Raising a lower bound with T1 and T2 operators, a few at a time: 6 electrons in 5 orbitals of azetidine with its N–C4 bond stretched to 2.10 Å

Azetidine (C₃H₇N, SMILES C1CNC1, with its heavy atoms numbered from the left), with its N–C4 bond stretched from 1.47 to 2.10 Å. Bond lengths in Å: C4–H10 1.07. We keep 6 electrons in 5 delocalized RHF/6-31G orbitals, named by their main parts, and freeze the other 26. Filled in the mean field: 1 = σ(C4–H10), 2 = sp(N) + σ(N–C4), 3 = sp(N) − σ(N–C4). Empty: 4 = σ*(N–C4), 5 = σ*(C4–H10).

Let a_p and b_p remove an up and a down electron from orbital p, and E_pq = a_p†a_q + b_p†b_q. Then H = Σ h_pq E_pq + ½ Σ (pq|rs) (E_pq E_rs − δ_qr E_ps) is defined by these rounded integrals, with h_pq = h_qp and (pq|rs) = (qp|rs) = (rs|pq). Any others are set to zero. That can drop small repulsion integrals, apart from their mean field, which we add to h. With that and the rounding, this H is only a model of the active space. Energies are in millihartree.
h11 = −2481, h22 = −2626, h33 = −2339, h44 = −2185, h55 = −1524, h12 = −39, h13 = 58, h14 = 57, h15 = −148, h23 = 19, h24 = −138, h25 = 3, h34 = 113, h35 = −3, h45 = 34
(11|11) = 688, (11|22) = 238, (11|33) = 309, (11|44) = 411, (11|55) = 640, (22|22) = 696, (22|33) = 492, (22|44) = 440, (22|55) = 227, (33|33) = 477, (33|44) = 452, (33|55) = 296, (44|44) = 521, (44|55) = 398, (55|55) = 648
(12|12) = 8, (13|13) = 22, (14|14) = 32, (15|15) = 154, (23|23) = 81, (24|24) = 58, (25|25) = 3, (34|34) = 144, (35|35) = 11, (45|45) = 21
(11|12) = −29, (11|13) = 34, (11|14) = −24, (11|15) = 10, (11|23) = −60, (11|24) = −36, (11|25) = 3, (11|34) = 116, (11|35) = −13, (11|45) = −10, (22|12) = 33, (22|13) = −32, (22|14) = 5, (22|15) = 26, (22|23) = 65, (22|24) = 98, (22|34) = −132, (22|35) = 7, (22|45) = −7, (33|12) = 17, (33|13) = −28, (33|14) = −8, (33|15) = 46, (33|23) = 23, (33|24) = 25, (33|25) = −2, (33|34) = −73, (33|35) = 6, (33|45) = −6, (44|12) = 11, (44|13) = −20, (44|14) = −19, (44|15) = 89, (44|23) = −35, (44|24) = 16, (44|25) = −6, (44|34) = 14, (44|35) = 9, (44|45) = −4, (55|12) = −28, (55|13) = 36, (55|14) = −15, (55|15) = −13, (55|23) = −57, (55|24) = −38, (55|25) = 3, (55|34) = 116, (55|35) = −12, (55|45) = −2
(12|13) = −12, (12|14) = −7, (12|15) = 5, (12|24) = 12, (12|34) = −14, (12|35) = −2, (12|45) = −5, (13|14) = 19, (13|15) = −13, (13|24) = −9, (13|25) = −2, (13|34) = 15, (13|35) = 5, (13|45) = 13, (14|15) = −12, (14|23) = 7, (14|24) = 6, (14|25) = −4, (14|34) = −17, (14|35) = 11, (14|45) = 21, (15|23) = −14, (15|24) = −14, (15|25) = −15, (15|34) = 38, (15|35) = 23, (15|45) = 5, (23|24) = −10, (23|25) = 3, (23|34) = −55, (24|34) = −50, (24|45) = −3, (25|34) = −4, (25|35) = −5, (25|45) = −6, (34|35) = 2, (34|45) = 5, (35|45) = 13

E₀ is the lowest energy of this finite-basis H for N↑ = 3 up and N↓ = 3 down electrons. Write u_p = a_p†a_p and d_p = b_p†b_p for the occupations. ⟨H⟩ is linear in the moments, the expectation values of normal-ordered products, which make up the reduced density matrices (RDMs). As H is real, we can take the state to be real, so that a product and its adjoint have the same moment. We also average every state over exchanging up and down, so that ⟨d1⟩ = ⟨u1⟩ and so on. Minimizing ⟨H⟩ over all values of the moments that meet a chosen set of necessary conditions is a semidefinite program, and gives a lower bound (the variational 2-RDM method, or bootstrap).

The N-representability conditions that we impose are:
- Sum rules: ⟨(N↑ − 3)X⟩ = ⟨(N↓ − 3)X⟩ = 0, where X is 1, a_p†a_q or b_p†b_q.
- The square O†O has ⟨O†O⟩ ≥ 0 for every real combination O of the operators in a chosen basis, so that their moment matrix ⟨A†B⟩ is positive semidefinite. It has a block for each way of changing N↑ and N↓, up to exchanging them: a†a (with b†b and 1), a†b, aa, ba, a†a†, a†b†, a and a†. Complete blocks give the P (pair), Q (hole pair) and G (particle–hole) conditions.

For a cubic operator O, the three-body terms cancel in the anticommutator {O†, O} = O†O + OO†, which we take as its square. So ⟨{O†, O}⟩ ≥ 0 is one more condition on the same moments (Erdahl). Cubic operators in the basis get blocks of their own, with entries ⟨{A†, B}⟩. The blocks are a†aa (with b†ba) and b†aa, which if complete give the T2 condition, and aaa and baa, which give T1. As in the T2′ condition, block a†aa can also take linear operators L′ and L″, through ⟨(O + L′)†(O + L′) + (O + L″)(O + L″)†⟩ ≥ 0.

This H is small enough to diagonalize, so we do that first. To make a trial state, we take the main kets of the exact lowest state, and optimize and round their amplitudes. This trial state, which we don't normalize, gives an upper bound. In its kets, pq creates the singlet pair a_p†b_q† + a_q†b_p†, and pp creates a_p†b_p†.
ψ = 1000|11 22 33⟩ − 246|11 22 44⟩ − 84|22 33 55⟩ − 72|11 23 44⟩ + 48|11 22 34⟩ − 46|11 33 44⟩ − 22|13 22 44⟩ + 22|22 44 55⟩ + 18|13 22 45⟩ − 16|22 33 44⟩ + 15|13 22 55⟩ − 9|12 33 55⟩ + 9|15 22 44⟩ + 8|22 33 45⟩ − 7|15 22 34⟩ + 7|23 44 55⟩ − 6|15 22 33⟩ − 5|11 22 55⟩ + 5|12 33 44⟩ − 5|12 33 45⟩ − 4|22 34 55⟩ + 4|33 44 55⟩ + 3|11 24 33⟩ − 2|11 23 55⟩ + 2|11 25 34⟩ − 2|14 22 33⟩ + 2|15 23 44⟩ + 2|15 33 44⟩ + |12 44 55⟩ + |15 24 33⟩
Its energy is U ≈ −9160.809, and its correlation energy, counted from its first ket, is 64. The orbitals hold 1.98, 1.99, 1.87, 0.14 and 0.02 electrons. By the gap we mean U minus the lower bound, and by a gain or loss a rise or fall of the lower bound. We also use E₀ to judge our progress and decide when to stop.

We start with every linear and quadratic operator in the basis. The bound is then −9162.907.

At each step we look for single operators or small groups that would rule out the current minimizer, and shortlist them, mainly by cheap estimates that use ψ. We try each candidate by solving again, and keep the one that raises the bound most per operator. Those that we show or work through are picked afterwards: the winner, and a sample that favours large gains and violations. Choices are made before rounding, and ties or very near ties are broken arbitrarily. Gains, losses and computed bounds follow from the rounded gaps, so a very small gain or loss shows as zero. Moments, matrix entries, weights and other diagnostics are each rounded from unrounded values, so they can disagree in the last digits, or show as zero when small. Numbers are computed in floating point unless they are called proved. Proved bounds are rounded outwards, and the windows between them come from the printed numbers, as do percentages. By the minimizer we mean the optimal moments, taken near their analytic centre if they aren't unique.

In tables, O combines the new operators, and perhaps some already in the basis, so that its square has a negative average at the minimizer.

Steps 1 to 9, showing only what we keep:
step | gap | add | O | ⟨{O†, O}⟩ | in ψ | gain
1 | 2.098 | b1a5a1, b4a5a4 | b1a5a1 + 0.03 b4a5a4 | −0.0010 | 0.00027 | 0.351
2 | 1.747 | b4a5a1, b5a5a3 | b4a5a1 + 0.1 b5a5a3 | −0.0010 | 0.00022 | 0.222
3 | 1.525 | b1a4a1, b3a5a1, b1a5a3 | b3a5a1 + 0.7 b1a5a3 + 0.2 b1a4a1 − 0.04 b4a5a4 | −0.0016 | 0.0017 | 0.239
4 | 1.286 | b5a5a4 | b1a5a3 + 0.8 b3a5a1 + 0.2 b1a4a1 − 0.07 b5a5a3 − 0.04 b4a5a4 + 0.03 b5a5a4 | −0.00052 | 0.0014 | 0.153
5 | 1.133 | b3a5a3 | b3a5a1 + 0.7 b1a5a3 + 0.4 b3a5a3 + 0.15 b1a4a1 + 0.07 b4a5a4 + 0.02 b5a5a4 | −0.00078 | 0.00056 | 0.138
6 | 0.995 | b1a5a2 | b1a5a1 + 0.8 b1a5a3 − 0.6 b1a5a2 + 0.1 b1a4a1 − 0.06 b5a5a3 | −0.00029 | 0.00032 | 0.064
7 | 0.931 | b5a4a1 | b4a5a1 + 0.8 b5a4a1 + 0.2 b5a5a3 | −0.0015 | 0.0010 | 0.056
8 | 0.875 | b5a5a1 | b4a5a1 − b5a5a1 | −0.00075 | 0.00013 | 0.048
9 | 0.827 | b1a2a1 | b4a5a1 + 0.9 b5a5a1 + 0.2 b5a5a3 − 0.02 b1a2a1 | −0.00031 | 0.00077 | 0.057

The dual solution is a certificate: it writes ⟨H⟩ as the bound plus nonnegative terms, such as weighted squares. A term's slack is its value in ψ, so the slacks add up to the gap and show where the bound, or ψ, falls short. In a tight certificate, an operator's square can therefore have a large weight only if the operator nearly annihilates ψ. A certificate's split into squares isn't unique, so squares that we quote in different places can come from different splits.

Step 10. The gap is 0.770. We try 30 candidates.
Slack in each block or other part of the certificate, leaving out any that rounds to zero: a†a 0.33, a†b 0.07, ba 0.04, a†a† 0.03, a†b† 0.08, baa 0.22.
Terms with most slack, taking at most one from each block: the square of a3†a4 + b3†b4 + 0.97 a1†a5 + 0.97 b1†b5 + … with weight 86 has 0.13; the square of b4a5a1 − 0.96 b1a5a1 + 0.86 b5a5a1 + 0.21 b3a5a1 + … with weight 154 has 0.10; the square of a3†b3 + 0.99 a1†b1 + 0.47 a2†b4 + 0.33 a2†b3 + … with weight 151 has 0.05.
The off-diagonal moments that lower the minimizer's energy most, relative to ψ, are ⟨a1†a3†a5a4⟩ = 0.010 (0.006 in ψ; coefficient −108 in ⟨H⟩, counting every term with this moment), ⟨d4a1†a5⟩ = −0.0043 (−0.0032 in ψ; coefficient 356 in ⟨H⟩), ⟨a1†b1†b4a4⟩ = −0.021 (−0.015 in ψ; coefficient 64 in ⟨H⟩) and ⟨a1†b3†b4a5⟩ = −0.0255 (−0.0231 in ψ; coefficient 152 in ⟨H⟩).
As a check, we then solve for each operator not yet in block baa, with these gains: b2a2a1 → 0.001; b3a2a1 → 0.006; b4a2a1 → 0.003; b5a2a1 → 0.003; b1a3a1 → 0.040; b2a3a1 → 0.003; b3a3a1 → 0.004; b4a3a1 → 0.010; b5a3a1 → 0.018; b2a4a1 → 0.005; b3a4a1 → 0.002; b4a4a1 → 0.028; b2a5a1 → 0.027; b1a3a2 → 0.001; b2a3a2 → 0.000; b3a3a2 → 0.000; b4a3a2 → 0.002; b5a3a2 → 0.000; b1a4a2 → 0.000; b2a4a2 → 0.000; b3a4a2 → 0.002; b4a4a2 → 0.001; b5a4a2 → 0.004; b2a5a2 → 0.004; b3a5a2 → 0.034; b4a5a2 → 0.015; b5a5a2 → 0.007; b1a4a3 → 0.004; b2a4a3 → 0.005; b3a4a3 → 0.002; b4a4a3 → 0.004; b5a4a3 → 0.001; b2a5a3 → 0.029; b4a5a3 → 0.033; b1a5a4 → 0.023; b2a5a4 → 0.004; b3a5a4 → 0.037.
The best of these is also the best of our candidates. We keep b1a3a1, which takes three electrons from σ(C4–H10) and sp(N) − σ(N–C4).

If a square averages to −v at the minimizer, forcing it up to zero should raise the bound by about kv²/2, where k is its stiffness. A new operator often gains more than that, since it allows other squares too. One extra solve gives the stiffness of every square: 1/k = gᵀ(∇²Φ)⁻¹g, where g is the gradient of that average with respect to the independent moments, and Φ = −μ Σ log det is the interior-point solver's barrier, summed over the blocks and scalar inequalities, at the central path's point with μ = gap/200.

Step 11. The gap is 0.730. We try 30 candidates, and show 8.
The minimizer has ⟨u1d4⟩ = 0.0687 (0.0700 in ψ) and ⟨u5⟩ = 0.0092 (0.0088 in ψ). For A = b1a5a4, B = b4a5a1 and C = b1a4a1,
⟨{A†, A}⟩ = 1 − ⟨u1⟩ − ⟨u4⟩ − ⟨u5⟩ + ⟨u1d4⟩ + ⟨u1d5⟩ + ⟨u4u5⟩ = 0.00029
⟨{A†, B}⟩ = ⟨a1†b4†b1a4⟩ = −0.00059, ⟨{B†, B}⟩ = 1 − ⟨u1⟩ − ⟨u4⟩ − ⟨u5⟩ + ⟨u1u5⟩ + ⟨u1d4⟩ + ⟨u4d5⟩ = 0.0007
⟨{A†, C}⟩ = ⟨a1†a5⟩ − ⟨d1a1†a5⟩ − ⟨u4a1†a5⟩ = 0.0043, ⟨{B†, C}⟩ = ⟨a1†b4†b5a4⟩ = −0.0009, ⟨{C†, C}⟩ = 1 − 2⟨u1⟩ − ⟨u4⟩ + ⟨u1u4⟩ + ⟨u1d1⟩ + ⟨u1d4⟩ = 0.07
So O = A + 0.6B − 0.05C has ⟨{O†, O}⟩ = −0.00037, against 0.00011 in ψ.
Adding b1a5a4 would give the enlarged matrix the lowest eigenvalue −0.00034, whose eigenvector's square has stiffness 290000, which suggests a gain of 0.017. It gains 0.041.
Other candidates:
add | lowest eigenvector of the enlarged matrix | eigenvalue −v | eigenvector's square in ψ | k | kv²/2 | gain
b1†a3a1, b4†a5a1, b4†a4a3 | 0.8 b1†a3a1 + 0.4 b4†a4a3 − 0.4 b4†a5a1 | −0.00040 | 0.00037 | 180000 | 0.014 | 0.015
b3a3a1 | 0.9 b5a5a1 + 0.3 b4a5a1 + 0.2 b3a5a1 + 0.004 b3a3a1 + … | −0.000017 | 0.00023 | 13000000 | 0.002 | 0.005
b5a3a1, b2a4a3, b3a4a3 | 0.6 b5a3a1 − 0.5 b3a4a3 + 0.5 b3a5a1 + 0.3 b2a4a3 + … | −0.00065 | 0.00013 | 180000 | 0.038 | 0.061
b3a4a1 | 0.6 b5a5a1 + 0.5 b3a5a1 + 0.5 b4a5a1 + 0.05 b3a4a1 + … | −0.000017 | 0.00018 | 5600000 | 0.001 | 0.003
b4a4a1 | 0.9 b5a5a1 + 0.3 b4a5a1 + 0.2 b5a4a1 − 0.04 b4a4a1 + … | −0.00014 | 0.00023 | 3200000 | 0.031 | 0.038
b4a5a3 | 0.7 b5a5a1 + 0.5 b4a5a1 + 0.4 b4a5a3 + 0.2 b3a5a1 + … | −0.00033 | 0.00013 | 390000 | 0.021 | 0.043
b3a5a4 | 0.7 b5a5a1 + 0.6 b3a5a4 + 0.3 b1a5a3 − 0.1 b1a5a2 + … | −0.00055 | 0.00010 | 190000 | 0.029 | 0.041
We keep b4a5a3, which takes three electrons from sp(N) − σ(N–C4), σ*(N–C4) and σ*(C4–H10). Since b4a5a3 takes an electron from the nearly empty σ*(C4–H10), and its adjoint puts an electron into the nearly full sp(N) − σ(N–C4), both nearly annihilate ψ, and its square averages to only 0.0035 there. The new certificate has b4a5a3 in the square of b5a5a1 + 0.99 b4a5a1 + 0.61 b1a5a1 + 0.49 b3a5a1 + 0.23 b4a5a3 + …, with weight 132, and its cross terms with b4a5a3 supply 30 of the coefficient 60 of ⟨a1†b3†b4a3⟩ in ⟨H⟩.

Step 12. The gap is 0.687. We try 31 candidates, and show 10.
The minimizer has ⟨u5⟩ = 0.0092 (0.0088 in ψ) and ⟨u1d4⟩ = 0.0690 (0.0700 in ψ). For A = b4a5a1, B = b5a5a1, C = b2a5a1 and D = b1a5a1,
⟨{A†, A}⟩ = 1 − ⟨u1⟩ − ⟨u4⟩ − ⟨u5⟩ + ⟨u1u5⟩ + ⟨u1d4⟩ + ⟨u4d5⟩ = 0.000674
⟨{A†, B}⟩ = −⟨a4†a5⟩ + ⟨d1a4†a5⟩ + ⟨d5a4†a5⟩ = 0.000738, ⟨{B†, B}⟩ = 1 − ⟨u1⟩ − 2⟨u5⟩ + ⟨u1u5⟩ + ⟨u1d5⟩ + ⟨u5d5⟩ = 0.000852
⟨{A†, C}⟩ = −⟨a2†a4⟩ + ⟨d1a2†a4⟩ + ⟨d5a2†a4⟩ = 0.000118, ⟨{B†, C}⟩ = −⟨a2†a5⟩ + ⟨d1a2†a5⟩ + ⟨d5a2†a5⟩ = −0.000114, ⟨{C†, C}⟩ = 1 − ⟨u1⟩ − ⟨u2⟩ − ⟨u5⟩ + ⟨u1u5⟩ + ⟨u1d2⟩ + ⟨u2d5⟩ = 0.00061
⟨{A†, D}⟩ = −⟨a1†a4⟩ + ⟨d1a1†a4⟩ + ⟨d5a1†a4⟩ = −0.00004, ⟨{B†, D}⟩ = −⟨a1†a5⟩ + ⟨d1a1†a5⟩ + ⟨d5a1†a5⟩ = 0.00002, ⟨{C†, D}⟩ = −⟨a1†a2⟩ + ⟨d1a1†a2⟩ + ⟨d5a1†a2⟩ = 0.00028, ⟨{D†, D}⟩ = 1 − 2⟨u1⟩ − ⟨u5⟩ + ⟨u1u5⟩ + ⟨u1d1⟩ + ⟨u1d5⟩ = 0.00059
So O = A − 0.9B − 0.5C + 0.3D has ⟨{O†, O}⟩ = −0.00010, against 0.00025 in ψ.
Adding b2a5a1 would give eigenvalue −0.00017 and stiffness 810000, so we expect 0.012. It gains 0.034.
Other candidates:
add | eigenvector | −v | in ψ | k | kv²/2 | gain
b1†a3a1, b5†a5a3 | 0.9 b1†a3a1 − 0.3 b5†a5a3 | −0.00010 | 0.00020 | 920000 | 0.005 | 0.006
b2a4a1 | 0.8 b3a5a1 + 0.4 b1a5a3 − 0.3 b5a4a1 + 0.021 b2a4a1 + … | −0.000026 | 0.00017 | 4600000 | 0.002 | 0.004
b2a5a1, b2a5a3 | 0.6 b1a5a3 − 0.5 b2a5a1 + 0.4 b3a5a1 + 0.2 b3a5a3 + … | −0.00031 | 0.00017 | 810000 | 0.039 | 0.084
b3a3a2, b4a4a2, b4a4a3 | 0.6 b4a4a3 − 0.4 b4a5a1 − 0.4 b5a5a1 − 0.4 b5a4a1 + … | −0.00066 | 0.00020 | 250000 | 0.054 | 0.103
b3a5a2 | 0.8 b3a5a1 + 0.3 b1a5a3 − 0.2 b1a5a2 − 0.2 b3a5a2 + … | −0.00015 | 0.00010 | 2500000 | 0.028 | 0.037
b5a5a2 | 0.7 b5a5a1 − 0.5 b5a5a2 + 0.3 b4a5a1 + 0.2 b4a5a3 + … | −0.00029 | 0.00036 | 520000 | 0.022 | 0.037
b2a5a3 | 0.8 b1a5a3 − 0.3 b1a5a1 − 0.2 b4a5a1 − 0.1 b2a5a3 + … | −0.00016 | 0.00012 | 2100000 | 0.027 | 0.031
b1a5a4 | 0.9 b1a5a4 + 0.4 b4a5a1 + 0.2 b1a5a1 + 0.2 b1a5a3 + … | −0.00029 | 0.000072 | 360000 | 0.015 | 0.035
b2a5a4 | 0.7 b1a5a3 + 0.6 b5a5a1 + 0.2 b5a4a1 − 0.2 b2a5a4 + … | −0.000037 | 0.00014 | 2300000 | 0.002 | 0.004
We keep b2a5a1 and b2a5a3. Since b2a5a3 takes an electron from the nearly empty σ*(C4–H10), and its adjoint puts an electron into the nearly full sp(N) + σ(N–C4), both nearly annihilate ψ, and its square averages to only 0.012 there. The new certificate has b2a5a3 in the square of b1a5a3 + 0.8 b3a5a1 + 0.5 b4a5a1 + 0.33 b3a5a3 − 0.2 b2a5a3 + …, with weight 155, and its cross terms with b2a5a3 supply 21 of the coefficient 76 of ⟨a2†a3⟩ in ⟨H⟩.

Step 13. The gap is 0.603. We try 31 candidates, and show 7.
The minimizer has ⟨a1†b5†b3a4⟩ = −0.0005 (−0.0001 in ψ; coefficient 44 in ⟨H⟩) and ⟨u5⟩ = 0.0092 (0.0088 in ψ). For A = b5a3a1, B = b3a4a3, C = b2a4a3 and D = b5a5a3,
⟨{A†, A}⟩ = 1 − ⟨u1⟩ − ⟨u3⟩ − ⟨u5⟩ + ⟨u1u3⟩ + ⟨u1d5⟩ + ⟨u3d5⟩ = 0.00033
⟨{A†, B}⟩ = −⟨a1†b5†b3a4⟩ = 0.00049, ⟨{B†, B}⟩ = 1 − 2⟨u3⟩ − ⟨u4⟩ + ⟨u3u4⟩ + ⟨u3d3⟩ + ⟨u3d4⟩ = 0.00240
⟨{A†, C}⟩ = −⟨a1†b5†b2a4⟩ = −0.00024, ⟨{B†, C}⟩ = −⟨a2†a3⟩ + ⟨d3a2†a3⟩ + ⟨d4a2†a3⟩ = 0.00327, ⟨{C†, C}⟩ = 1 − ⟨u2⟩ − ⟨u3⟩ − ⟨u4⟩ + ⟨u2d3⟩ + ⟨u2d4⟩ + ⟨u3u4⟩ = 0.0057
⟨{A†, D}⟩ = ⟨a1†a5⟩ − ⟨u3a1†a5⟩ − ⟨d5a1†a5⟩ = −0.0039, ⟨{B†, D}⟩ = ⟨a3†b4†b5a5⟩ = −0.0003, ⟨{C†, D}⟩ = ⟨a2†b4†b5a5⟩ = 0.0002, ⟨{D†, D}⟩ = 1 − ⟨u3⟩ − 2⟨u5⟩ + ⟨u3u5⟩ + ⟨u3d5⟩ + ⟨u5d5⟩ = 0.07
So O = A − 0.7B + 0.4C + 0.05D has ⟨{O†, O}⟩ = −0.00048, against 0.00029 in ψ.
Adding b5a3a1, b2a4a3 and b3a4a3 would give eigenvalue −0.00060 and stiffness 210000, so we expect 0.038. They gain 0.072, and separately they gain 0.012, 0.000 and 0.014.
Other candidates:
add | eigenvector | −v | in ψ | k | kv²/2 | gain
b1†a3a1, b5†a5a3 | 0.9 b1†a3a1 − 0.3 b5†a5a3 | −0.000087 | 0.00020 | 1100000 | 0.004 | 0.004
b5a3a1 | 0.8 b5a3a1 + 0.6 b3a5a1 − 0.2 b2a5a1 − 0.1 b5a4a1 + … | −0.00025 | 0.00011 | 210000 | 0.007 | 0.012
b3a4a1 | 0.8 b1a5a1 + 0.3 b1a5a3 + 0.3 b5a4a1 − 0.08 b3a4a1 + … | −0.000035 | 0.000080 | 6300000 | 0.004 | 0.013
b3a5a2 | 0.8 b3a5a1 + 0.3 b1a5a3 + 0.3 b4a5a1 − 0.1 b3a5a2 + … | −0.00011 | 0.000052 | 4300000 | 0.026 | 0.032
b1a5a4 | 0.9 b1a5a4 + 0.3 b1a5a3 + 0.2 b1a5a1 + 0.2 b4a5a1 + … | −0.00032 | 0.000085 | 300000 | 0.015 | 0.029
b2a5a4 | 0.7 b1a5a3 + 0.6 b5a5a1 − 0.2 b2a5a1 − 0.2 b2a5a4 + … | −0.000033 | 0.00013 | 2500000 | 0.001 | 0.004
We keep b3a5a2, which takes three electrons from sp(N) + σ(N–C4), sp(N) − σ(N–C4) and σ*(C4–H10).

Step 14. The gap is 0.571. We try 31 candidates, and show 11.
Slack by part: a†a 0.28, a†b 0.04, ba 0.03, a†a† 0.02, a†b† 0.07, baa 0.13.
(a) The minimizer has ⟨u1d4⟩ = 0.0689 (0.0700 in ψ) and ⟨u5⟩ = 0.0092 (0.0088 in ψ). For A = b1a5a4, B = b4a5a1 and C = b1a4a1,
⟨{A†, A}⟩ = 1 − ⟨u1⟩ − ⟨u4⟩ − ⟨u5⟩ + ⟨u1d4⟩ + ⟨u1d5⟩ + ⟨u4u5⟩ = 0.00022
⟨{A†, B}⟩ = ⟨a1†b4†b1a4⟩ = −0.00038, ⟨{B†, B}⟩ = 1 − ⟨u1⟩ − ⟨u4⟩ − ⟨u5⟩ + ⟨u1u5⟩ + ⟨u1d4⟩ + ⟨u4d5⟩ = 0.0006
⟨{A†, C}⟩ = ⟨a1†a5⟩ − ⟨d1a1†a5⟩ − ⟨u4a1†a5⟩ = 0.0042, ⟨{B†, C}⟩ = ⟨a1†b4†b5a4⟩ = −0.0008, ⟨{C†, C}⟩ = 1 − 2⟨u1⟩ − ⟨u4⟩ + ⟨u1u4⟩ + ⟨u1d1⟩ + ⟨u1d4⟩ = 0.074
So O = A + 0.4B − 0.05C has ⟨{O†, O}⟩ = −0.00019, against 0.000050 in ψ.
Adding b1a5a4 would give eigenvalue −0.00031 and stiffness 310000, so we expect 0.015. It gains 0.033.
(b) The minimizer has ⟨u5⟩ = 0.0092 (0.0088 in ψ). For A = b5a5a1, B = b5a5a2, C = b1a2a1 and D = b1a3a1,
⟨{A†, A}⟩ = 1 − ⟨u1⟩ − 2⟨u5⟩ + ⟨u1u5⟩ + ⟨u1d5⟩ + ⟨u5d5⟩ = 0.000804
⟨{A†, B}⟩ = −⟨a1†a2⟩ + ⟨u5a1†a2⟩ + ⟨d5a1†a2⟩ = 0.002699, ⟨{B†, B}⟩ = 1 − ⟨u2⟩ − 2⟨u5⟩ + ⟨u2u5⟩ + ⟨u2d5⟩ + ⟨u5d5⟩ = 0.01359
⟨{A†, C}⟩ = ⟨a1†b2†b5a5⟩ = 0.0090, ⟨{B†, C}⟩ = −⟨a1†b1†b5a5⟩ = 0.0835, ⟨{C†, C}⟩ = 1 − 2⟨u1⟩ − ⟨u2⟩ + ⟨u1u2⟩ + ⟨u1d1⟩ + ⟨u1d2⟩ = 0.98
⟨{A†, D}⟩ = ⟨a1†b3†b5a5⟩ = −0.0146, ⟨{B†, D}⟩ = 0, ⟨{C†, D}⟩ = −⟨a2†a3⟩ + ⟨u1a2†a3⟩ + ⟨d1a2†a3⟩ = 0.02, ⟨{D†, D}⟩ = 1 − 2⟨u1⟩ − ⟨u3⟩ + ⟨u1u3⟩ + ⟨u1d1⟩ + ⟨u1d3⟩ = 0.93
So O = A − 0.3B + 0.015C + 0.015D has ⟨{O†, O}⟩ = −0.000073, against 0.00034 in ψ.
Adding b5a5a2 would give eigenvalue −0.00018 and stiffness 440000, so we expect 0.007. It gains 0.017.
Gains from other candidates: b1†a3a1 and b5†a5a3 → 0.005; b3a2a1 → 0.006; b4a2a1 → 0.002; b5a3a1 → 0.007; b4a5a2 → 0.021; b2a4a3 and b3a4a3 → 0.049; b4a4a3 → 0.008; b5a4a3 → 0.002; b3a5a4 → 0.021.
We keep b1a5a4, which takes three electrons from σ(C4–H10), σ*(N–C4) and σ*(C4–H10). The new certificate has b1a5a4 in the square of b1a5a4 − 0.68 b5a4a1 − 0.13 b5a5a3 − 0.08 b1a4a1 + …, with weight 239, and its cross terms with b1a5a4 supply 36 of the coefficient 40 of ⟨d1a1†a5⟩ in ⟨H⟩.

Step 15. The gap is 0.538. We try 32 candidates, and show 6.
Terms with most slack: the square of a3†a4 + b3†b4 + 0.67 a1†a5 + 0.67 b1†b5 + … with weight 112 has 0.12; the square of b5a5a1 − 0.82 b1a5a4 − 0.79 b1a5a1 + 0.64 b5a4a1 + … with weight 163 has 0.06; the square of a1†b1 + 0.91 a3†b3 − 0.39 a2†b3 − 0.3 a3†b2 + … with weight 155 has 0.040.
add | eigenvector | −v | in ψ | k | kv²/2 | gain
b1†a5a1, b3†a5a1 | 0.9 b3†a5a1 − 0.5 b1†a5a1 | −0.000046 | 0.00016 | 1700000 | 0.002 | 0.002
b3a3a1, b4a4a2, b4a4a3 | 0.6 b4a4a3 − 0.4 b5a4a1 − 0.4 b4a5a1 − 0.3 b5a5a1 + … | −0.00056 | 0.00022 | 340000 | 0.053 | 0.086
b3a4a1 | 0.7 b1a5a1 + 0.5 b5a4a1 + 0.3 b1a5a4 − 0.09 b3a4a1 + … | −0.000050 | 0.000063 | 3700000 | 0.005 | 0.014
b4a4a2, b4a4a3 | 0.6 b4a4a3 − 0.4 b5a4a1 − 0.4 b4a5a1 − 0.3 b5a5a1 + … | −0.00050 | 0.00027 | 310000 | 0.039 | 0.068
b4a5a2 | 0.8 b4a5a1 + 0.5 b5a5a1 − 0.3 b4a5a2 + 0.2 b1a5a4 + … | −0.00016 | 0.00010 | 1300000 | 0.017 | 0.026
b2a4a3, b3a4a3 | 0.7 b3a4a3 − 0.4 b2a4a3 − 0.3 b1a5a3 − 0.3 b3a5a1 + … | −0.00061 | 0.00015 | 210000 | 0.039 | 0.057
We keep b4a4a2 and b4a4a3. The new certificate has b4a4a2 in the square of b5a5a1 − 0.57 b1a5a1 − 0.4 b4a4a3 + 0.13 b4a4a2 + …, with weight 221, and its cross terms with b4a4a2 supply 23 of the coefficient 76 of ⟨a2†a3⟩ in ⟨H⟩.

Step 16. The gap is 0.470. We try 31 candidates, and show 8.
add | eigenvector | −v | in ψ | k | kv²/2 | gain
b3†a5a4, b4†a5a4 | b4†a5a4 − 0.05 b3†a5a4 | −0.000032 | 0.00011 | 770000 | <0.001 | 0.000
b5a2a1 | 0.6 b1a5a1 − 0.5 b5a4a1 − 0.3 b3a5a1 + 0.2 b5a2a1 + … | −0.000035 | 0.000058 | 2600000 | 0.002 | 0.005
b3a3a1 | 0.6 b5a5a1 + 0.4 b4a5a1 − 0.4 b4a4a3 − 0.012 b3a3a1 + … | −0.000078 | 0.00010 | 3900000 | 0.012 | 0.018
b3a4a1 | 0.5 b5a5a1 + 0.4 b1a5a4 + 0.4 b5a4a1 − 0.06 b3a4a1 + … | −0.000020 | 0.00013 | 5500000 | 0.001 | 0.002
b3a3a2 | 0.6 b4a4a3 − 0.4 b4a4a2 − 0.4 b4a5a1 − 0.05 b3a3a2 + … | −0.00023 | 0.00016 | 870000 | 0.023 | 0.045
b5a5a2 | 0.6 b5a5a1 − 0.6 b5a5a2 + 0.4 b4a5a3 + 0.2 b1a5a4 + … | −0.00023 | 0.00032 | 390000 | 0.010 | 0.018
b5a4a3 | 0.7 b1a5a4 − 0.6 b5a5a1 + 0.3 b3a5a1 − 0.3 b5a4a3 + … | −0.000045 | 0.000069 | 1900000 | 0.002 | 0.007
b3a5a4 | 0.6 b5a5a1 + 0.5 b4a5a1 + 0.5 b3a5a4 + 0.2 b1a5a3 + … | −0.00016 | 0.000081 | 390000 | 0.005 | 0.011
We keep b3a3a2, which takes three electrons from sp(N) + σ(N–C4) and sp(N) − σ(N–C4).

Step 17. The gap is 0.425. We try 31 candidates, and show 9.
add | eigenvector | −v | in ψ | k | kv²/2 | gain
b3†a5a4, b4†a5a4 | b4†a5a4 − 0.05 b3†a5a4 | −0.000061 | 0.00011 | 950000 | 0.002 | 0.003
b4a2a1, b4a3a1 | 0.5 b5a5a1 − 0.5 b4a4a3 + 0.3 b1a5a4 − 0.3 b4a3a1 + … | −0.00014 | 0.00010 | 1100000 | 0.011 | 0.031
b2a3a1 | 0.8 b4a5a1 − 0.5 b5a4a1 + 0.3 b5a5a1 + 0.003 b2a3a1 + … | −0.0000095 | 0.000029 | 6400000 | <0.001 | 0.002
b3a3a1 | 0.7 b5a5a1 − 0.4 b4a4a3 + 0.3 b5a4a1 − 0.015 b3a3a1 + … | −0.00013 | 0.000043 | 3200000 | 0.027 | 0.041
b5a3a1 | 0.6 b3a5a1 + 0.6 b5a3a1 − 0.3 b5a5a1 + 0.2 b1a5a1 + … | −0.00014 | 0.000068 | 390000 | 0.004 | 0.010
b4a4a1 | 0.6 b4a4a3 − 0.5 b5a5a1 − 0.4 b1a5a4 − 0.07 b4a4a1 + … | −0.00014 | 0.000034 | 1600000 | 0.016 | 0.036
b2a5a2 | 0.6 b1a5a3 + 0.6 b3a5a1 − 0.4 b2a5a1 + 0.1 b2a5a2 + … | −0.000064 | 0.000054 | 4300000 | 0.009 | 0.017
b5a5a2 | 0.6 b5a5a2 − 0.4 b4a5a3 − 0.4 b5a5a1 − 0.3 b4a4a3 + … | −0.00024 | 0.00027 | 340000 | 0.010 | 0.010
b2a5a4 | 0.9 b1a5a4 − 0.3 b2a5a4 − 0.2 b3a5a1 − 0.2 b4a4a3 + … | −0.00010 | 0.000079 | 1700000 | 0.009 | 0.015
We keep b3a3a1, which takes three electrons from σ(C4–H10) and sp(N) − σ(N–C4).

Step 18. The gap is 0.384. We try 30 candidates, and show 6.
Slack by part: a†a 0.214, a†b 0.028, ba 0.004, a†a† 0.013, a†b† 0.037, baa 0.088.
Terms with most slack: the square of a3†a4 + b3†b4 − 0.52 a2†a3 − 0.52 b2†b3 + … with weight 140 has 0.13; the square of b5a5a1 − 0.93 b1a5a1 + 0.75 b5a4a1 − 0.66 b1a5a4 + … with weight 165 has 0.031.
add | eigenvector | −v | in ψ | k | kv²/2 | gain
b3†a5a4, b4†a5a4 | b4†a5a4 − 0.05 b3†a5a4 | −0.000072 | 0.00011 | 1200000 | 0.003 | 0.003
b2a3a2 | 0.8 b4a4a3 + 0.3 b4a5a3 − 0.2 b5a5a1 − 0.03 b2a3a2 + … | −0.00011 | 0.000034 | 870000 | 0.005 | 0.022
b4a5a2 | 0.6 b4a5a1 + 0.5 b4a4a3 + 0.4 b4a5a3 − 0.3 b4a5a2 + … | −0.00017 | 0.000044 | 460000 | 0.007 | 0.012
b5a5a2 | 0.6 b5a5a2 − 0.5 b4a5a3 − 0.4 b4a4a3 − 0.3 b5a5a1 + … | −0.00022 | 0.00022 | 420000 | 0.010 | 0.009
b3a4a3 | 0.7 b5a4a1 − 0.6 b1a5a4 + 0.3 b1a5a3 − 0.07 b3a4a3 + … | −0.000011 | 0.000078 | 8700000 | 0.001 | 0.001
b3a5a4 | 0.6 b4a5a1 + 0.5 b3a5a4 + 0.4 b5a5a1 − 0.3 b1a5a4 + … | −0.00011 | 0.000046 | 590000 | 0.004 | 0.008
We keep b2a3a2, which takes three electrons from sp(N) + σ(N–C4) and sp(N) − σ(N–C4).

Step 19. The gap is 0.362. We try 29 candidates, and show 9.
(a) The minimizer has ⟨u4d5⟩ = 0.0023 (0.0016 in ψ) and ⟨u4d4⟩ = 0.06919 (0.06888 in ψ). For A = b4†a5a4 and B = b3†a5a4,
⟨{A†, A}⟩ = ⟨u4⟩ + ⟨u4u5⟩ − ⟨u4d4⟩ − ⟨u4d5⟩ = 0.00207
⟨{A†, B}⟩ = ⟨a3†a4⟩ − ⟨d4a3†a4⟩ − ⟨d5a3†a4⟩ = 0.0444, ⟨{B†, B}⟩ = ⟨u3⟩ − ⟨u3d4⟩ − ⟨u3d5⟩ + ⟨u4u5⟩ = 0.919
So O = A − 0.05B has ⟨{O†, O}⟩ = −0.000073, against 0.00011 in ψ.
Adding b3†a5a4 and b4†a5a4 would give eigenvalue −0.000080 and stiffness 1300000, so we expect 0.004. They gain 0.005, though neither helps alone.
(b) The minimizer has ⟨u1d4⟩ = 0.0696 (0.0700 in ψ) and ⟨u5⟩ = 0.00905 (0.00880 in ψ). For A = b1a5a4, B = b5a4a1, C = b2a5a4 and D = b1a4a1,
⟨{A†, A}⟩ = 1 − ⟨u1⟩ − ⟨u4⟩ − ⟨u5⟩ + ⟨u1d4⟩ + ⟨u1d5⟩ + ⟨u4u5⟩ = 0.000342
⟨{A†, B}⟩ = −⟨a1†b5†b1a5⟩ = −0.000615, ⟨{B†, B}⟩ = 1 − ⟨u1⟩ − ⟨u4⟩ − ⟨u5⟩ + ⟨u1u4⟩ + ⟨u1d5⟩ + ⟨u4d5⟩ = 0.00171
⟨{A†, C}⟩ = −⟨a1†a2⟩ + ⟨d4a1†a2⟩ + ⟨d5a1†a2⟩ = 0.000244, ⟨{B†, C}⟩ = −⟨a1†b5†b2a5⟩ = 0.00015, ⟨{C†, C}⟩ = 1 − ⟨u2⟩ − ⟨u4⟩ − ⟨u5⟩ + ⟨u2d4⟩ + ⟨u2d5⟩ + ⟨u4u5⟩ = 0.00085
⟨{A†, D}⟩ = ⟨a1†a5⟩ − ⟨d1a1†a5⟩ − ⟨u4a1†a5⟩ = 0.00391, ⟨{B†, D}⟩ = −⟨a1†a5⟩ + ⟨d1a1†a5⟩ + ⟨d4a1†a5⟩ = −0.0048, ⟨{C†, D}⟩ = −⟨a1†b1†b5a2⟩ = 0.0001, ⟨{D†, D}⟩ = 1 − 2⟨u1⟩ − ⟨u4⟩ + ⟨u1u4⟩ + ⟨u1d1⟩ + ⟨u1d4⟩ = 0.075
So O = A + 0.3B − 0.3C − 0.03D has ⟨{O†, O}⟩ = −0.000049, against 0.000070 in ψ.
Adding b2a5a4 would give eigenvalue −0.000090 and stiffness 1700000, so we expect 0.007. It gains 0.014.
Gains from other candidates: b3a2a1, b4a2a1 and b4a3a1 → 0.017; b4a3a1 → 0.003; b5a3a1 → 0.011; b1a3a2 → 0.002; b5a4a2 → 0.006; b2a5a2 → 0.012; b5a5a2 → 0.013.
We keep b2a5a4, which takes three electrons from sp(N) + σ(N–C4), σ*(N–C4) and σ*(C4–H10).

Step 20. The gap is 0.348. We try 28 candidates, and show 9.
add | eigenvector | −v | in ψ | k | kv²/2 | gain
b3†a5a4, b4†a5a4 | b4†a5a4 − 0.05 b3†a5a4 | −0.000059 | 0.00011 | 1200000 | 0.002 | 0.002
b3a2a1 | 0.5 b4a4a3 − 0.4 b5a5a1 − 0.4 b1a5a4 − 0.006 b3a2a1 + … | −0.000023 | 0.000021 | 13000000 | 0.003 | 0.007
b5a3a1 | 0.6 b3a5a1 + 0.6 b5a3a1 − 0.3 b5a5a1 − 0.2 b2a5a1 + … | −0.00014 | 0.000065 | 360000 | 0.004 | 0.008
b2a4a1, b3a4a1 | 0.7 b5a4a1 + 0.6 b3a4a1 − 0.2 b2a4a1 − 0.2 b1a5a4 + … | −0.00023 | 0.00029 | 150000 | 0.004 | 0.011
b4a4a1 | 0.6 b4a4a3 − 0.6 b1a5a4 − 0.3 b4a4a2 − 0.1 b4a4a1 + … | −0.000060 | 0.000055 | 3100000 | 0.006 | 0.013
b2a5a2 | 0.6 b3a5a1 + 0.6 b1a5a3 − 0.4 b2a5a1 + 0.09 b2a5a2 + … | −0.000048 | 0.000047 | 4600000 | 0.005 | 0.011
b4a5a2 | 0.6 b4a5a1 + 0.4 b4a4a3 + 0.4 b4a5a3 − 0.3 b4a5a2 + … | −0.000056 | 0.000054 | 720000 | 0.001 | 0.004
b5a5a2 | 0.8 b5a5a2 + 0.4 b4a4a2 − 0.3 b4a5a3 − 0.3 b5a5a1 + … | −0.00027 | 0.00038 | 170000 | 0.006 | 0.007
b5a4a3 | 0.7 b1a5a4 − 0.4 b5a5a1 + 0.3 b3a5a1 − 0.2 b5a4a3 + … | −0.000017 | 0.000042 | 6700000 | 0.001 | 0.003
We keep b4a4a1, which takes three electrons from σ(C4–H10) and σ*(N–C4).

Step 21. The gap is 0.335. We try 28 candidates, and show 7.
Gains from some candidates: b3†a5a4 and b4†a5a4 → 0.004; b4a2a1 and b4a3a1 → 0.006; b5a3a1 → 0.009; b2a4a1 and b3a4a1 → 0.012; b2a5a2 → 0.010; b5a5a2 → 0.007; b5a4a3 → 0.004.
A larger group can help where its members can't. So when progress is slow, we may also add many of a block's operators at once, and repeatedly drop those that the certificate needs least. Of the groups along the way that are small enough for one step (never over 14) and keep over 15% of the gain that the pruning starts with, we take the one that gains most per operator. Blocks that are hardly violated or lack fewer than four operators are left out. A dash means that the operators added gain too little to be worth pruning, or that pruning left no such group. In block a†aa the pruning starts from only 64 of the missing operators.
block | lowest eigenvalue if complete | missing operators | gain from all | group left by pruning | its gain | per operator
a†aa | −0.0016 | 185 | 0.290 | – | – | –
b†aa | −0.00059 | 50 | 0.209 | b1†a5a3, b2†a3a1, b2†a5a3, b3†a2a1, b3†a3a1, b3†a4a1, b3†a5a3, b3†a5a4, b4†a2a1, b4†a3a1, b4†a5a3, b4†a5a4 | 0.077 | 0.0064
baa | −0.00044 | 24 | 0.104 | b5a5a2, b3a5a4 | 0.020 | 0.010
We keep b5a5a2 and b3a5a4.

Steps 22 to 26, showing only what we keep:
step | gap | add | O | ⟨{O†, O}⟩ | in ψ | gain
22 | 0.315 | b5a3a1 | b5a3a1 + 0.9 b1a5a1 + 0.7 b3a5a1 − 0.4 b5a5a1 | −0.00013 | 0.00025 | 0.015
23 | 0.300 | b2a5a2 | (no short one found with round coefficients and a sizeable violation) | – | – | 0.010
24 | 0.290 | b4a5a2 | (no short one found with round coefficients and a sizeable violation) | – | – | 0.005
25 | 0.285 | b5a4a2 | (no short one found with round coefficients and a sizeable violation) | – | – | 0.006
26 | 0.279 | b2a2a1 | (no short one found with round coefficients and a sizeable violation) | – | – | 0.005

Step 27. The gap is 0.274. We try 27 candidates, and show 5.
Slack by part: a†a 0.132, a†b 0.012, ba 0.004, a†a† 0.006, a†b† 0.030, baa 0.090.
Terms with most slack: the square of a3†a4 + b3†b4 + 0.69 a1†a5 + 0.69 b1†b5 + … with weight 100 has 0.09; the square of b5a5a2 + 0.75 b1a5a1 − 0.49 b3a5a4 − 0.49 b4a5a3 + … with weight 70 has 0.039.
Gains from some candidates: b3†a5a4 and b4†a5a4 → 0.001; b3a2a1 and b2a3a1 → 0.008; b3a2a1, b4a3a1 and b1a3a2 → 0.010; b4a2a1 → 0.001; b5a2a1 → 0.003.
We again add many operators at once and prune them. In block a†aa the pruning starts from only 64 of the missing operators.
block | lowest eigenvalue if complete | missing operators | gain from all | group left by pruning | its gain | per operator
a†aa | −0.0012 | 185 | 0.229 | – | – | –
b†aa | −0.00043 | 50 | 0.151 | b1†a5a1, b1†a5a2, b1†a5a4, b2†a5a3, b3†a2a1, b3†a3a1, b3†a5a2, b3†a5a3, b3†a5a4, b4†a5a3, b4†a5a4 | 0.050 | 0.0045
baa | −0.00023 | 17 | 0.043 | b3a2a1, b5a2a1, b2a3a1, b1a3a2 | 0.017 | 0.0043
We keep b1†a5a1, b1†a5a2, b1†a5a4, b2†a5a3, b3†a2a1, b3†a3a1, b3†a5a2, b3†a5a3, b3†a5a4, b4†a5a3 and b4†a5a4.

At step 24 we also tried adding many operators at once and pruning them, but got no better small group. With 44 operators added, the bound is −9161.033 and the gap is 0.224. We stop here to keep the program small.

To judge what completing one block would gain, we can add up kv²/2 over the negative eigenvectors that it would have at the last minimizer:
block | lowest eigenvalue | Σ kv²/2 | gain
a†aa | −0.0012 | 0.46 | 0.179
b†aa | −0.00046 | 0.073 | 0.101
aaa | 0 | 0 | 0.000
baa | −0.00034 | 0.017 | 0.044
Completing every cubic block would leave a gap of 0.044.

To see which of the first 18 choices still matter, we take each out of the final basis in turn:
operators | gain when added | loss if removed now
b1a5a1, b4a5a4 | 0.351 | 0.204
b4a5a1, b5a5a3 | 0.222 | 0.180
b1a4a1, b3a5a1, b1a5a3 | 0.239 | 0.363
b5a5a4 | 0.153 | 0.075
b3a5a3 | 0.138 | 0.118
b1a5a2 | 0.064 | 0.013
b5a4a1 | 0.056 | 0.086
b5a5a1 | 0.048 | 0.079
b1a2a1 | 0.057 | 0.017
b1a3a1 | 0.040 | 0.081
b4a5a3 | 0.043 | 0.012
b2a5a1, b2a5a3 | 0.084 | 0.087
b3a5a2 | 0.032 | 0.045
b1a5a4 | 0.033 | 0.047
b4a4a2, b4a4a3 | 0.068 | 0.082
b3a3a2 | 0.045 | 0.005
b3a3a1 | 0.041 | 0.005
b2a3a2 | 0.022 | 0.012

Call an orbital full if it holds over 1.5 electrons in ψ, empty if under 0.5, and otherwise half-full. This is what the bound loses when a whole class of operators is taken out of the basis, leaving aside the constant and any linear operators:
takes electrons from | puts them into | operators | loss
empty, full | full | 5 | 0.038
empty, empty | full | 2 | 0.050
full, full | full | 2 | 0.009
empty, full | empty | 1 | 0.008
empty, empty | empty | 1 | 0.048
full, full, full | – | 6 | 0.189
empty, full, full | – | 11 | 0.500
empty, empty, full | – | 14 | 0.719
empty, empty, empty | – | 2 | 0.148

The sum-of-squares certificate for the conditions that we chose, rounded to rational numbers and verified in exact arithmetic, proves E₀ ≥ −9161.034. These are some of its main squares:
weight | operator | slack
427 | a3†b3† + 0.26 a4†b4† + 0.24 a2†b2† − 0.19 a1†b3† + … | 0.023
470 | b5a4a1 − 0.23 b1a5a4 + 0.16 b4a5a3 + 0.15 b3a5a4 + … | 0.013
414 | b3a5a1 + 0.49 b4a5a1 − 0.4 b2a5a1 + 0.24 b1a5a3 + … | 0.011
326 | b4a4a3 − 0.91 b5a5a1 + 0.44 b1a5a1 − 0.35 b4a4a2 + … | 0.007
267 | b4†a5a4 − 0.64 b1†a5a1 − 0.38 b3†a5a3 + 0.16 b3†a5a2 + … | 0.015
238 | b1a5a1 + 0.45 b5a3a1 + 0.26 b5a5a2 − 0.23 b1a5a3 + … | 0.017
To see why a3†b3† and a4†b4† go together, note that a3†b3†|11 22 44⟩ = a4†b4†|11 22 33⟩. These kets have amplitudes −246 and 1000 in ψ, so they cancel in a3†b3† + 0.25 a4†b4†. Its square averages to 0.00017 in ψ, against 0.056 for a3†b3† alone.

With the trial state, we have proved −9161.034 ≤ E₀ ≤ −9160.809, a window of 0.225, or 0.35% of ψ's correlation energy. Our earlier diagonalization gave E₀ ≈ −9160.849, so the lower bound is off by 0.185 and the upper by 0.040.